Barta's bound for the XY model on a 19-site fragment of the honeycomb lattice

For 19 spins 1/2, H = Σ (SᵢˣSⱼˣ + SᵢʸSⱼʸ) over 21 bonds: 1–2, 2–3, 3–4, 3–6, 4–7, 5–8, 6–9, 7–8, 7–10, 8–11, 9–10, 9–12, 10–13, 11–14, 12–15, 13–14, 13–16, 14–17, 15–16, 15–19, 18–19. Bound the lowest energy E with total Sᶻ = 1/2, and the step from E to the lowest energy with Sᶻ = 3/2.

Bounds are rounded outwards (lower ones down, upper ones up) unless marked “about”, and the stars' minima are rounded down. Errors and the step's range come from the printed bounds.

Rotating the sublattice {2,4,6,8,10,12,14,16,19} by π about z (Marshall) makes every exchange element −1/2, so E ≥ min Hψ/ψ for any ψ > 0 on the 92,378 configurations with 9 spins down. If a counts antiparallel bonds, ψ = 1 has Hψ/ψ = −0.5a. As a is at most 21 and averages 21×2×9×10/(19×18) = 210/19, −10.5 ≤ E ≤ −5.526.

Take ψ = tᵃ with t = 1.2. Exchanging an antiparallel bond's spins adds −½t^(the change in a) to the diagonal energy. The worst configuration at each a:
a | configurations | down spins of the worst | Hψ/ψ
21 | 1 | {2,4,6,8,10,12,14,16,19} | −½(2t⁻¹ + 2t⁻² + 12t⁻³ + 5t⁻⁴) ≥ −6.206
20 | 6 | {2,4,6,8,10,12,14,16,18} | −½(t + 3t⁻¹ + 2t⁻² + 9t⁻³ + 5t⁻⁴) ≥ −6.355
19 | 19 | {1,3,7,8,9,13,14,15,18} | −½(2 + 6t⁻¹ + 2t⁻² + 8t⁻³ + t⁻⁴) ≥ −6.751
18 | 114 | {2,3,7,8,9,13,14,15,18} | −½(t + 2 + 7t⁻¹ + 2t⁻² + 5t⁻³ + t⁻⁴) ≥ −6.899
17 | 449 | {1,4,6,8,9,13,14,15,18} | −½(2t + 3 + 6t⁻¹ + 2t⁻² + 4t⁻³) ≥ −7.052
16 | 1373 | {2,6,7,8,12,13,14,15,18} | −½(2t + 4 + 10t⁻¹) ≥ −7.367
15 | 3518 | {2,6,7,8,12,13,16,17,18} | −½(4t + 5 + 6t⁻¹) ≥ −7.400
14 | 7129 | {2,3,5,9,10,11,14,15,19} | −½(t² + 5t + 4 + 4t⁻¹) ≥ −7.387
13 | 11,459 | {1,3,4,5,9,12,13,14,18} | −½(2t³ + t² + 3t + 3 + 4t⁻¹) ≥ −7.415
12 | 14,859 | {2,4,5,9,10,12,13,14,18} | −½(3t³ + 2t² + 2t + 1 + 4t⁻¹) ≥ −7.399
11 | 16,108 | {2,3,5,9,10,12,13,14,18} | −½(t⁴ + 2t³ + t² + 5t + 1 + t⁻¹) ≥ −7.402
10 | 14,607 | {2,3,9…14,18} | −½(t⁴ + 3t³ + t² + 4t + t⁻¹) ≥ −7.166
9 | 10,933 | {2,3,4,5,12…16} | −½(t⁴ + 4t³ + t² + 2t + 1) ≥ −6.913
8 | 6871 | {2,3,4,7,8,11,12,15,16} | −½(t⁴ + 5t³ + t² + t) ≥ −6.677
7 | 3286 | {1,5,6,8,9,11,12,15,16} | −½(2t⁴ + 4t³ + t) ≥ −6.130
6 | 1240 | {1,5,6,8,9,11,12,14,17} | −½(3t⁴ + 2t³ + t) ≥ −5.439
5 | 332 | {1,2,3,5,6,8,9,11,12} | −½(2t⁴ + 3t³) ≥ −4.666
4 | 67 | {1,2,3,5,6,8,11,14,17} | −½(2t⁴ + 2t³) ≥ −3.802
3 | 7 | {1,2,3,4,6,7,9,10,12} | −½(2t⁴ + t³) ≥ −2.938
So E ≥ −7.415. Raising t worsens the row a = 13, and lowering it a = 15. Numerically, those values of a hold 18% and 18% of the true state's weight.

For comparison, a star of d bonds with Sᶻ = m has its lowest level at −Δ/4 − ½√((d+1)²/4 + (Δ² − 1)m²) if |m| ≤ (d − 1)/2, where Δ = 0 is the zz coupling. Its polarized states, at Δd/4, lie higher. H is the sum of the stars of 2 and 3 bonds around {2,4,6,8,10,12,14,16,19}, with the minima −½√(1.5² − 1×0.5²) and −4/4, so E ≥ −6×0.708 − 3×1 = −7.248.

The eigenvector certifies −6.40256 ≤ E ≤ −6.40255. Barta's and Rayleigh's bounds, each optimized, with parameters counted after symmetry and errors relative to that upper end:
  tᵃ (1 parameter, 0.2 s): −7.401 (16%) and −6.147 (4.0%)
  a factor per bond and site (21 parameters, 0.8 s): −7.099 (11%) and −6.258 (2.3%)
  + pairs at distance 2 (38 parameters, 2 s): −6.753 (5.5%) and −6.357 (0.71%)
  + all pairs (90 parameters, 14 s): −6.561 (2.5%) and −6.3961 (0.10%)
Rayleigh's best t is about 1.269, and at its unrounded value Barta's bound is about −8.2.

With 8 spins down, such functions give [−6.429, −6.245]. So by them alone the step lies between −6.429 + 6.3961 = −0.0329 and −6.245 + 6.561 = 0.316, which doesn't even show its sign. That sector's eigenvector certifies [−6.25341, −6.25340], and the two eigenvectors narrow the difference to [0.14914, 0.14916].